Moment hierarchy for a compass-type model on the centred pyrochlore lattice, K = (1, 1, 1)

Spins 1/2 with Pauli matrices σ = (X, Y, Z) sit on the infinite centred pyrochlore lattice (an extra site inside every tetrahedron). Its 3D cell has six sites (A1 to A4, B1, B2), and A4(0,0,−1) is A4 shifted by (0,0,−1) cells. Each cell's 20 bonds form three symmetry classes:
class 1, K₁ = 1: x-bonds A1–A2, A1–A4(0,0,−1), A2–A3(1,−1,0), A3–A4; y-bonds A1–A2(0,1,0), A1–A4, A2–A3, A3–A4(−1,0,−1) (making a connected net)
class 2, K₂ = 1: x-bonds A1–A3(1,0,0), A2–A4; y-bonds A1–A3, A2–A4(0,−1,−1) (making chains)
class 3, K₃ = 1: x-bonds A1–B2, A2–B1(0,−1,0), A3–B2, A4–B1(0,0,1); y-bonds A1–B1, A2–B2, A3–B1(−1,0,0), A4–B2 (spokes, making a connected net)
H = Σ K σᵞᵢσᵞⱼ counts each bond once. Here γ is the bond's own axis. Bound the ground-state energy per site, e.

Bounds and proved ranges are rounded outwards (lower ends down, upper ends up). Gaps and percentages come from the printed numbers.

Let k₁, k₂, k₃ be the means of ⟨σᵞσᵞ⟩ over each class. Then e = (4/3)k₁ + (2/3)k₂ + (4/3)k₃. A symmetry that permutes the bonds' axes permutes X, Y and Z with them, by a rotation that includes time reversal if the permutation is odd. Squares give a first bound. Products are symmetrized, so that anticommuting strings cancel, and a string outside H is bounded by ±1.
Call A1 site 0 and A2, A4(0,0,−1), A4, A2(0,1,0), A3(1,0,0), A3, B2, B1 sites 1 to 8, with T₁ = X₀X₁+X₀X₂+Y₀Y₃+Y₀Y₄, T₂ = X₀X₅+Y₀Y₆ and T₃ = X₀X₇+Y₀Y₈. For V = 5.2 + 0.9 T₁ + 0.9 T₂ + T₃,
  0 ≤ V² = 27.04 + 9.36 T₁ + 9.36 T₂ + 10.4 T₃ + 0.81 T₁² + 1.62 T₁T₂ + 1.8 T₁T₃ + 0.81 T₂² + 1.8 T₂T₃ + T₃².
On average T₁ = 4k₁, T₂ = 2k₂, T₃ = 2k₃, T₁² ≤ 8, T₁T₂ ≤ 4, T₁T₃ ≤ 4, T₂² = 2, T₂T₃ ≤ 2 and T₃² = 2, so 37.44 k₁ + 18.72 k₂ + 20.8 k₃ ≥ −54.42.
Call B1 site 0 and A2(0,1,0), A4(0,0,−1), A1, A3(1,0,0) sites 1 to 4, with T₁ = X₀X₁+X₀X₂+Y₀Y₃+Y₀Y₄. For V = 2.8 + T₁,
  0 ≤ V² = 7.84 + 5.6 T₁ + T₁².
On average T₁ = 4k₃ and T₁² ≤ 8, so 22.4 k₃ ≥ −15.84.
Multiplying by 0.03561 and 0.02646 and adding gives e ≥ −2.35703 + R, with the remainder R = 0.0001 k₁ + 0.00005 k₂ − 0.00006 k₃ (rounded away from zero). Since k₁ ≥ −1, k₂ ≥ −1 and k₃ ≤ 1, R ≥ −0.00021. So e ≥ −2.3573.

Any state bounds e from above. These repeat a unit along the given cell vectors, perhaps with commuting or disjoint gates on top, so that interval arithmetic can evaluate them on the infinite lattice.
optimized unit | repeated by | e ≤
24 unentangled spins | (1,0,2) (1,0,0) (1,−2,0) | −1.2375
24 spins with 80 commuting gates exp(−iθSᶻSᶻ), one a bond, in local axes | (1,0,2) (1,0,0) (1,−2,0) | −1.3093
one 16-site and one 8-site cluster | (1,0,2) (1,0,0) (1,−2,0) | −1.2889
one 16-site and one 8-site cluster joined by four 4-site gates | (1,0,0) (1,−1,1) (0,2,2) | −1.3159

The matrix ⟨P†Q⟩ over any list of operators is positive semidefinite in every state. A ground state averaged over symmetries keeps its energy, so entries can be equated under translations and 8 point operations, and many vanish or coincide by spin symmetries and time reversal. Optimizing over the remaining entries, or moments, is a semidefinite program, whose dual certificate is verified in interval arithmetic. Lists are centred on A1 and B1, with 1 included, and reach is the sum of an operator's sites' distances from the centre, in bonds. For example, with A1, A2, A4, A3(1,0,0) as sites 0 to 3, the matrix's real part includes
P \ Q | X₀ | X₁ | X₃ | iZ₀Y₂
X₀ | 1 | k₁ | k₂ | k₁
X₁ | k₁ | 1 | ⟨X₁X₃⟩ | 0
X₃ | k₂ | ⟨X₁X₃⟩ | 1 | 0
iZ₀Y₂ | k₁ | 0 | 0 | 1

rung | operators added (how many at each centre) | moments | e ≥ | relative gap to −1.3159 | uncertified k₁, k₂, k₃ | seconds
1 | X, Y, Z to reach 1 (27+15); H's own bond strings to reach 1 (8+4) | 35 | −1.9669 | 49% | −0.59, −0.59, −0.59 | <0.1
2 | X, Y, Z to reach 2 (99+63); H's own bond strings to reach 2 (20+10) | 283 | −1.9669 | 49% | −0.59, −0.59, −0.59 | <0.1
3 | other Pauli strings on bonds to reach 2 (160+80) | 1160 | −1.5059 | 14% | −0.45, −0.45, −0.45 | 0.7
4 | X, Y, Z to reach 4 (621+459); H's own bond strings to reach 6 (272+182) | 6565 | −1.5059 | 14% | −0.45, −0.45, −0.45 | 100

Starting from rung 3's −1.5059, each group of operators is either dropped or extended by one shell, and the extensions' gains were used to choose rung 4:
operators | e ≥ if dropped | next reach (how many) | moments | e ≥ if extended
X, Y, Z | −1.5073 | 3 (297+207) | 1664 | −1.5059
H's own bond strings | −1.6150 | 3 (44+26) | 1576 | −1.5059
other Pauli strings on bonds | −1.9669 | not run | – | –
Dropping other Pauli strings on bonds costs most, 0.461 or 243% of that rung's gap.

Rung 3 raises the −2.3573 worked out above to −1.5059, with a separate certificate that isn't printed. So −1.5059 ≤ e ≤ −1.3159, which is 0.0784 to 0.2684 below the unentangled state's −1.2375. Minimizing and maximizing a mean under rung 3 and e ≤ −1.3159 bounds it too.
symmetry-averaged mean | rung 4, uncertified | best trial state | proved range
k₁ | −0.451 | −0.374 | −0.621 to −0.066
k₂ | −0.452 | −0.352 | −0.683 to 0.318
k₃ | −0.452 | −0.437 | −0.631 to −0.129

At other values of K₃, rung 3 and a state with commuting gates, its repeating unit and angles chosen afresh for each row, give these bounds, beside the rung's uncertified means:
K₃ | e ≥ | e ≤ | relative gap | k₁ | k₂ | k₃
0.25 | −1.1956 | −1.0911 | 9.6% | −0.57 | −0.55 | −0.21
0.5 | −1.2781 | −1.1367 | 12% | −0.55 | −0.53 | −0.28
0.75 | −1.3820 | −1.2049 | 15% | −0.54 | −0.49 | −0.34
1.25 | −1.6860 | −1.4585 | 16% | −0.33 | −0.44 | −0.57
1.5 | −1.8782 | −1.6275 | 15% | −0.32 | −0.42 | −0.58
2 | −2.2732 | −1.9744 | 15% | −0.30 | −0.41 | −0.60